Pairing of 7 active spin-½ atoms in shells of an isotropic three-dimensional trap: quasi-spin bounds

The model keeps four levels at ε = 0, 1, 2, 3 (in model units), with room for 1, 3, 6, 10 time-reversed pairs. Of the 7 spin-½ atoms, one in level 4 stays unpaired (seniority 1), and its fixed energy 3 is left out. With p_j pairs in level j, and S₊ = Σ S_j₊ creating a pair in any state,
H = 2 p₂ + 4 p₃ + 6 p₄ − G S₊S₋, G = 0.08.
Bound the lowest energy E in this sector.

Bounds are rounded outwards (lower ones down, upper ones up), and the terms that go into them to the safe side. Gaps come from the printed numbers, unless stated otherwise.

Blocking leaves Ω = 1, 3, 6, 9 places for 3 pairs. The levels are quasi-spins 1/2, 3/2, 3, 9/2, with S_j₊S_j₋ = p_j(Ω_j − p_j + 1). The Fermi sea p = (1, 2, 0, 0) gives E ≤ 4 − 0.08·(1·1 + 2·2) = 3.6. The total quasi-spin is ≤ 19/2, so its Casimir gives S₊S₋ ≤ 3·17 = 51 and E ≥ 4 − 0.08·51 = −0.08. The state φ that attains 51 fills each level to 3/19, and has energy (3/19)·84 − 4.08 ≤ 9.1832.

Cauchy–Schwarz. With weights w = 0.208, 0.403, 0.218, 0.171 of sum 1, S₊S₋ ≤ Σ S_j₊S_j₋/w_j, so H ≥ Σ f_j(p_j) with convex f_j:
f₁ = −(0.08/0.208) p(2 − p), increments −0.3846
f₂ = 2 p − (0.08/0.403) p(4 − p), increments 1.4045, 1.8015, 2.1985
f₃ = 4 p − (0.08/0.218) p(7 − p), increments 1.7982, 2.5321, 3.2661, 4.0000, 4.7339, 5.4679
f₄ = 6 p − (0.08/0.171) p(10 − p), increments 1.7895, 2.7251, 3.6608, 4.5965, …, 9.2749
The 3 smallest increments end at 1.7895 (next: 1.7982) and give p = (1, 1, 0, 1), so E ≥ −0.38462 + 1.40446 + 0 + 1.78947 ≥ 2.8093.

Two-level pieces. Write H as a sum of three pieces, each with one step of the spectrum and a share of G, so that E is at least the sum of their minima. With q pairs above level k, a piece is tridiagonal in q, for two quasi-spins that Perron–Frobenius makes maximal.
k | piece | quasi-spins | q | lowest ≥
1 | 2 q − 0.0008 S₊S₋ | 1/2, 9 | 2 to 3 | 3.97198
2 | 2 q − 0.0752 S₊S₋ | 2, 15/2 | 0 to 3 | −0.96849
3 | 2 q − 0.004 S₊S₋ | 5, 9/2 | 0 to 3 | −0.09774
Piece 1 has diagonal (3.972, 5.9616) and off-diagonal −0.0008·(√48). Shifted by −3.97198, its pivots are 2.00×10⁻⁵, 0.45 > 0.
Piece 2 has diagonal (−0.4512, 0.4208, 1.5936, 3.0672) and off-diagonal −0.0752·(√90, √168, √156). Shifted by 0.96849, its pivots are 0.517, 0.405, 0.219, 0.00085 > 0.
Piece 3 has diagonal (−0.096, 1.892, 3.896, 5.916) and off-diagonal −0.004·(√216, √288, √210). Shifted by 0.09774, its pivots are 0.00174, 0.00353, 2.69, 6.0 > 0.
Summing all three, E ≥ 2.9057.

Pair vibrations (RPA). Close the lowest level, with one pair and energy 0. Let b = S_j₋/√Ω_j above and S_j₊/√Ω_j below. Then b†b is at most the number of excitations and [b, b†] ≤ 1, so Bogoliubov's sum of squares for true bosons, if stable, still bounds H from below. The modes solve
1/z + 3/(2 − z) + 6/(4 − z) + 9/(6 − z) = 1/0.08.
At z = 1.59123 the left side is at most 0.6285 + 7.3391 + 2.4909 + 2.0414 < 1/0.08, so this chemical potential is stable, and the root below that is ≤ 0.12796. Its shift from the closed level gives the zero-point energy, and the two extra pairs count at the chemical potential, so E ≥ 0 + 2·1.59123 − (0.12796 − 0) ≥ 3.0545.

Barta. No off-diagonal element of H is positive, so E is at least the least local energy Hψ/ψ of any ψ > 0. With the amplitude Π x_j^p_j on each placement of the 3 pairs, Hψ/ψ = Σ 2ε_j p_j − G[3 + (Σ p_j/x_j)(Σ (Ω_j − p_j) x_j)]. For x = 1, 0.609, 0.103, 0.0628, the five lowest of the 16 fillings p and the highest are
(0, 0, 3, 0): 12 − 0.08·(3 + 29.12622·3.7012) ≥ 3.1358
(1, 2, 0, 0): 4 − 0.08·(3 + 4.28408·1.7922) ≥ 3.1457
(0, 0, 0, 3): 18 − 0.08·(3 + 47.77071·3.8218) ≥ 3.1543
(1, 0, 2, 0): 8 − 0.08·(3 + 20.41748·2.8042) ≥ 3.1796
(0, 0, 2, 1): 14 − 0.08·(3 + 35.341043·3.7414) ≥ 3.1820
(0, 2, 0, 1): 10 − 0.08·(3 + 19.20764·2.7294) ≥ 5.5659
So E ≥ 3.1358.

The projected BCS state (S₁₊ + 0.21 S₂₊ + 0.027 S₃₊ + 0.014 S₄₊)³|blocked⟩/3! has a squared norm of about 0.00679, the t³ coefficient of (1 + t) (1 + 0.0441 t)³ (1 + 0.000729 t)⁶ (1 + 0.000196 t)⁹. It has ⟨p⟩ ≈ 0.982, 1.89, 0.0930, 0.0377 and, from unrounded values, Σ 2ε_j⟨p_j⟩ ≤ 4.373056 and ⟨S₊S₋⟩ ≥ 12.771925, so E ≤ 4.373056 − 0.08·12.771925 ≤ 3.35131. Barta's least and greatest local energies Hψ/ψ for a converged ψ > 0 (16 components, 10 ms) give 3.33943 ≤ E ≤ 3.33944, with ⟨p⟩ ≈ 0.982, 1.88, 0.0976, 0.0411. That upper bound is a gain of 0.26056 on the sea, of which this projected state misses 4.6%.

The column G = 0.08 gives the gap from each lower bound above to 3.33944, as a share of that gain. The other two use their own gains, and retuned, unrounded bounds.
method | G = 0.02 | G = 0.08 | G = 0.32 | time
Casimir | 8029% | 1312% | 107% | <1 ms
Cauchy–Schwarz | 791% | 203% | 33% | 50 ms
two-level pieces | 264% | 166% | 15% | 40 ms
bosons | 400% | 109% | 33% | 40 ms
Barta | 177% | 78% | 3.7% | 30 ms